Ising model on the bcc lattice, with J₁, J₃, J₄, J₅ and h

The infinite bcc lattice consists of the integer points (x, y, z) with all three coordinates even or all odd, with metric R² = x² + y² + z². Each site has a spin σ = ±1, and H = Σ J σᵢσⱼ − Σ h σᵢ, counting each pair once, with couplings labelled by symmetry class.

class | R² | example | pairs per site
1 | 3 | (0,0,0) to (1,1,1) | 4
3 | 8 | (0,0,0) to (2,2,0) | 6
4 | 11 | (0,0,0) to (3,1,1) | 12
5 | 12 | (0,0,0) to (2,2,2) | 4

Bound the ground-state energy per site, E₀, for (J₁, J₃, J₄, J₅, h) = (8, 4, −2, −2, 3), (5, 1, 1, 1, 60), (4, 3, 1, 1, 21) and (8, 3, 1, −2, 74).

With spatial averages M = ⟨σ⟩ and C = ⟨σᵢσⱼ⟩, the energy per site is E = 4J₁C₁ + 6J₃C₃ + 12J₄C₄ + 4J₅C₅ − hM. An inequality that holds in every state of a small cluster can be averaged over all the cluster's symmetry images. That makes it a linear constraint on these moments in any configuration, periodic or not. Below, a, b, c, … are the values on a cluster's sites, in order, and brackets give the classes of their pairs. Each step adds a constraint that the last optimum violates, and minimizes E again. The steps were picked from a wider search, with the final certificate known.

For (8, 4, −2, −2, 3), E = −3M + 32C₁ + 24C₃ − 24C₄ − 8C₅. Term by term, E ≥ −91 at the moments (M, C₁, C₃, C₄, C₅) = (1, −1, −1, 1, 1).
On the pair a (0,0,0), b (2,2,0) [in class 3], L₁ = ⟨(1−a)(1−b)⟩ = 1 − 2M + C₃ ≥ 0. It was −2 at the last optimum; now linear programming gives E ≥ −88 at (0, −1, −1, 1, 1).
On the triangle a (0,0,0), b (2,2,0), c (1,1,1) [ac, bc in class 1; ab in 3], ⟨(a+b+c)²⟩ = 3 + 4C₁ + 2C₃ ≥ 1, as the sum is odd, so L₂ = 1 + 2C₁ + C₃ ≥ 0. It was −2; now E ≥ −56 at (0, 0, −1, 1, 1).
On (0,0,0), (3,1,1), (1,3,1) [bc in 3; ab, ac in 4], (b+c−a)² ≥ 1 gives L₃ = 1 + C₃ − 2C₄ ≥ 0. It was −2; now E ≥ −43 at (1, −1, 1, 1, 1).
On (−2,0,0), (1,1,1), (0,2,2) [bc in 1; ab in 4; ac in 5], (b+c−a)² ≥ 1 gives L₄ = 1 + C₁ − C₄ − C₅ ≥ 0. It was −2; now E ≥ −32 at (0, 0, −1, 0, 1).
On (2,0,0), (0,2,0), (0,0,2) [all pairs in class 3], (a+b+c)² ≥ 1 gives L₅ = 1 + 3C₃ ≥ 0. It was −2; now E ≥ −91/3 at (1/3, −1/3, −1/3, 1/3, 1/3).
On a (−1,−1,−1), b (2,0,0), c (0,2,0), d (1,1,1), e (0,0,2) [bd, cd, de in 1; bc, be, ce in 3; ab, ac, ae in 4; ad in 5], ⟨(b+c+d+e−a)²⟩ = 5 + 6C₁ + 6C₃ − 6C₄ − 2C₅ ≥ 1, so L₆ = 2 + 3C₁ + 3C₃ − 3C₄ − C₅ ≥ 0. It was −4/3; now E ≥ −27 at (1, −1, 1, 1, −1).
On a (1,1,−1), b (2,0,0), c (0,2,0), d (−1,−1,1), e (0,0,2) [ab, ac, de in 1; bc, be, ce in 3; ae, bd, cd in 4; ad in 5], ⟨(a+b+c−d−e)²⟩ = 5 + 6C₁ − 2C₃ − 6C₄ − 2C₅ ≥ 1, so L₇ = 2 + 3C₁ − C₃ − 3C₄ − C₅ ≥ 0. It was −4; now E ≥ −43/2 at (1/2, −1/2, 0, 1/2, −1).
On the centred tetrahedron a (0,0,0), b (2,2,0), c (1,1,1), d (2,0,2), e (0,2,2) [ac, bc, cd, ce in 1; ab, ad, ae, bd, be, de in 3], ⟨(a+b+2c+d+e−1)²⟩ = 9 − 12M + 16C₁ + 12C₃ ≥ 1, so L₈ = 2 − 3M + 4C₁ + 3C₃ ≥ 0. It was −3/2; now E ≥ −20 at (0, −1/2, 0, 1/2, −1).
The certificate is E + 20 = 2L₂ + (27/4)L₆ + (5/4)L₇ + L₈, in which no term is negative. From above, a search of periodic cells suggests σ = −1 only where 3x − z ≡ 0, 2 mod 8 (4-site cell). Per cell 12 of 16, 12 of 24, 20 of 48 and 8 of 16 pairs are antiparallel, and the moments are (0, −1/2, 0, 1/6, 0), so E₀ = −20.
Relative to the ordering energy (a uniformly random configuration’s energy minus this one’s), 20, the gap went 355%, 340%, 180%, 115%, 60%, 52%, 35%, 7.5%, 0, and dropping one constraint reopens it to 10% (L₂), 45% (L₆), 25% (L₇) or 7.5% (L₈). The simpler choice of σ = −1 only where x − z ≡ 0 mod 4 (2-site cell) has moments (0, 0, −1/3, 0, 1), so the certificate's nonzero terms are L₂ = 2/3, L₇ = 4/3 and L₈ = 1, and it lies 2·(2/3) + (5/4)·(4/3) + 1 = 4 above the lower bound.

For (5, 1, 1, 1, 60), E = −60M + 20C₁ + 6C₃ + 12C₄ + 4C₅. With L₁ to L₈, E ≥ −80 at (1, −1/2, 1, −1, −1).
On (0,0,0), (1,1,1) [in class 1], L₉ = ⟨(1−a)(1−b)⟩ = 1 − 2M + C₁ ≥ 0. It was −3/2; now E ≥ −50 at (1, 1, 1, −1, −1).
On (0,0,0), (3,1,1) [in class 4], L₁₀ = ⟨(1−a)(1−b)⟩ = 1 − 2M + C₄ ≥ 0. It was −2; now E ≥ −382/11 at (5/11, −1/11, −1/11, −1/11, −1).
On (1,3,−1), (0,0,0), (3,1,1) [ab, bc in 4; ac in 5], (a+b+c)² ≥ 1 gives L₁₁ = 1 + 2C₄ + C₅ ≥ 0. It was −2/11; now E ≥ −34 at (1/2, 0, 0, 0, −1).
On (0,0,0), (2,2,2) [in class 5], L₁₂ = ⟨(1−a)(1−b)⟩ = 1 − 2M + C₅ ≥ 0. It was −1; now E ≥ −94/3 at (1/3, −1/3, 1/9, −1/3, −1/3).
On the tetrahedron a (2,0,0), b (0,2,0), c (−1,−1,1), d (1,1,3) [ab in 3; ac, ad, bc, bd in 4; cd in 5], ⟨(a+b+c+d−1)²⟩ = 5 − 8M + 2C₃ + 8C₄ + 2C₅ ≥ 1, so L₁₃ = 2 − 4M + C₃ + 4C₄ + C₅ ≥ 0. It was −8/9; now E ≥ −30 at (1/2, 0, 0, 0, 0).
On the sites of L₆, ⟨(a+b+c+d+e−2)²⟩ = 9 − 20M + 6C₁ + 6C₃ + 6C₄ + 2C₅ ≥ 1, so L₁₄ = 4 − 10M + 3C₁ + 3C₃ + 3C₄ + C₅ ≥ 0. It was −1; now E ≥ −198/7 at (3/7, −1/7, 3/7, −1/7, −1/7).
On the tetrahedron a (1,1,−1), b (0,2,0), c (−1,−1,1), d (2,0,2) [ab in 1; ad, bc, cd in 4; ac, bd in 5], ⟨(a+b+c+d−1)²⟩ = 5 − 8M + 2C₁ + 6C₄ + 4C₅ ≥ 1, so L₁₅ = 2 − 4M + C₁ + 3C₄ + 2C₅ ≥ 0. It was −4/7; now E ≥ −28 at (1/2, 0, 1/3, 0, 0).
The certificate is E + 28 = (27/2)L₉ + (9/2)L₁₀ + L₁₂ + 2L₁₄ + (1/2)L₁₅. Take σ = −1 only where z ≡ 0 mod 4 (4-site cell). Per cell 8 of 16, 8 of 24, 24 of 48 and 8 of 16 pairs are antiparallel, which matches the optimum, so E₀ = −28.
Relative to the ordering energy, 28, the gap went 186%, 79%, 24%, 21%, 12%, 7.1%, 1.0%, 0, and dropping one constraint reopens it to 20% (L₉), 7.1% (L₁₀), 2.4% (L₁₂), 7.1% (L₁₄) or 1.0% (L₁₅). For general couplings the multipliers are (24J₁ − 40J₃ − 24J₄ − 8J₅ + h)/8 on L₉, (24J₄ + 3h − 24J₁ − 24J₃ − 24J₅)/8 on L₁₀, (8J₅ + h − 8J₁ − 24J₄)/4 on L₁₂, 2J₃ on L₁₄ and (8J₁ − 8J₃ + 24J₄ + 8J₅ − h)/8 on L₁₅. Varying J₄ alone, the proof holds for 5/6 ≤ J₄ ≤ 7/6.

For (4, 3, 1, 1, 21), E = −21M + 16C₁ + 18C₃ + 12C₄ + 4C₅. With L₁ to L₁₅, E ≥ −967/63 at (1/63, −5/21, −1/3, −19/63, −25/63).
On the octahedron a (1,1,−1), b (2,0,0), c (0,2,0), d (1,−1,1), e (−1,1,1), f (0,0,2) [ab, ac, bd, ce, df, ef in 1; ad, ae, bc, bf, cf, de in 3; af, be, cd in 4], ⟨(a+b+c+d+e+f−1)²⟩ = 7 − 12M + 12C₁ + 12C₃ + 6C₄ ≥ 1, so L₁₆ = 1 − 2M + 2C₁ + 2C₃ + C₄ ≥ 0. It was −10/21; now E ≥ −62/5 at (0, −1/5, −1/3, 1/15, −1).
On (0,0,0), (1,1,1), (2,2,2) [ab, bc in 1; ac in 5], (a+b+c)² ≥ 1 gives L₁₇ = 1 + 2C₁ + C₅ ≥ 0. It was −2/5; now E ≥ −135/11 at (1/11, −1/11, −1/3, 1/33, −9/11).
On a (1,1,−1), b (0,0,0), c (2,2,0), d (1,−1,1), e (−1,1,1), f (2,0,2), g (0,2,2) [ab, ac, bd, be, df, eg in 1; ad, ae, bc, bf, bg, cf, cg, de, fg in 3; af, ag, cd, ce, dg, ef in 4], ⟨(a+2b+c+d+e+f+g−1)²⟩ = 11 − 16M + 18C₁ + 24C₃ + 12C₄ ≥ 1, so L₁₈ = 5 − 8M + 9C₁ + 12C₃ + 6C₄ ≥ 0. It was −4/11; now E ≥ −83/7 at (1/7, −1/7, −5/21, 1/21, −5/7).
The certificate is E + 83/7 = (25/14)L₁₂ + L₁₅ + (15/7)L₁₆ + (3/14)L₁₇ + (8/7)L₁₈. Take σ = −1 only at (1,1,−1), (0,0,0), (0,0,2), (1,1,3), (3,1,3), (0,0,6), with periods (0,2,0), (4,0,0), (1,1,7) (14-site cell). Per cell 32 of 56, 52 of 84, 80 of 168 and 48 of 56 pairs are antiparallel, which matches the optimum, so E₀ = −83/7.
Relative to the ordering energy, 83/7, the gap went 29%, 4.6%, 3.5%, 0, and dropping one constraint reopens it to 4.3% (L₁₂), 4.8% (L₁₅), 2.0% (L₁₆), 1.2% (L₁₇) or 3.5% (L₁₈). As C₁ = −1/7 − (2/7)L₁₂ + (6/7)L₁₆ + (2/7)L₁₇ − (1/7)L₁₈, any configuration within ε of E₀ has −1/7 − (4/25)ε ≤ C₁ ≤ −1/7 + (4/3)ε.

For (8, 3, 1, −2, 74), E = −74M + 32C₁ + 18C₃ + 12C₄ − 8C₅. With L₁ to L₁₈, E ≥ −45 at (1/2, 0, 0, 0, 1).
On a (1,1,−1), b (0,0,0), c (2,0,0), d (0,2,0), e (1,−1,1), f (1,1,1), g (3,1,1), k (0,0,2), l (2,2,2) [ab, ac, ad, be, bf, ce, cf, cg, df, ek, fk, fl, gl in 1; af, bc, bd, bk, ef, fg in a further class 2, with R² = 4; ae, ag, cd, ck, cl, dk, dl, eg, kl in 3; ak, al, bg, de, dg, el, gk in 4; bl in 5], ⟨(a−b+c+d+e+f+g+k+2l−3)²⟩ = 21 − 48M + 18C₁ + 24C₃ + 14C₄ − 4C₅ ≥ 1, so L₁₉ = 10 − 24M + 9C₁ + 12C₃ + 7C₄ − 2C₅ ≥ 0. It was −4; now E ≥ −79/2 at (1/4, −1/2, 1/2, −1/2, 1).
The certificate is E + 79/2 = (145/8)L₉ + (13/8)L₁₀ + (3/4)L₁₆ + (11/8)L₁₉ + (21/4)(1 − C₅). Take σ = −1 only at (0,0,0), (2,0,0), (0,2,0), with periods (2,2,2), (2,−2,2), (−2,2,2) (8-site cell). Per cell 24 of 32, 12 of 48, 72 of 96 and 0 of 32 pairs are antiparallel, which matches the optimum, so E₀ = −79/2.
Relative to the ordering energy, 79/2, the gap went 14%, 0, and dropping one constraint reopens it to 8.6% (L₉), 0.57% (L₁₀), 0.54% (L₁₆) or 14% (L₁₉). The simpler choice of σ = −1 only at (0,0,0), with periods (0,2,0), (2,0,2), (2,0,−2) (4-site cell) has moments (1/2, 0, 1/3, 0, 1), so the certificate's nonzero term is L₁₆ = 2/3, and it lies (3/4)·(2/3) = 1/2 above the lower bound.

The searches whose results were kept took 2 s.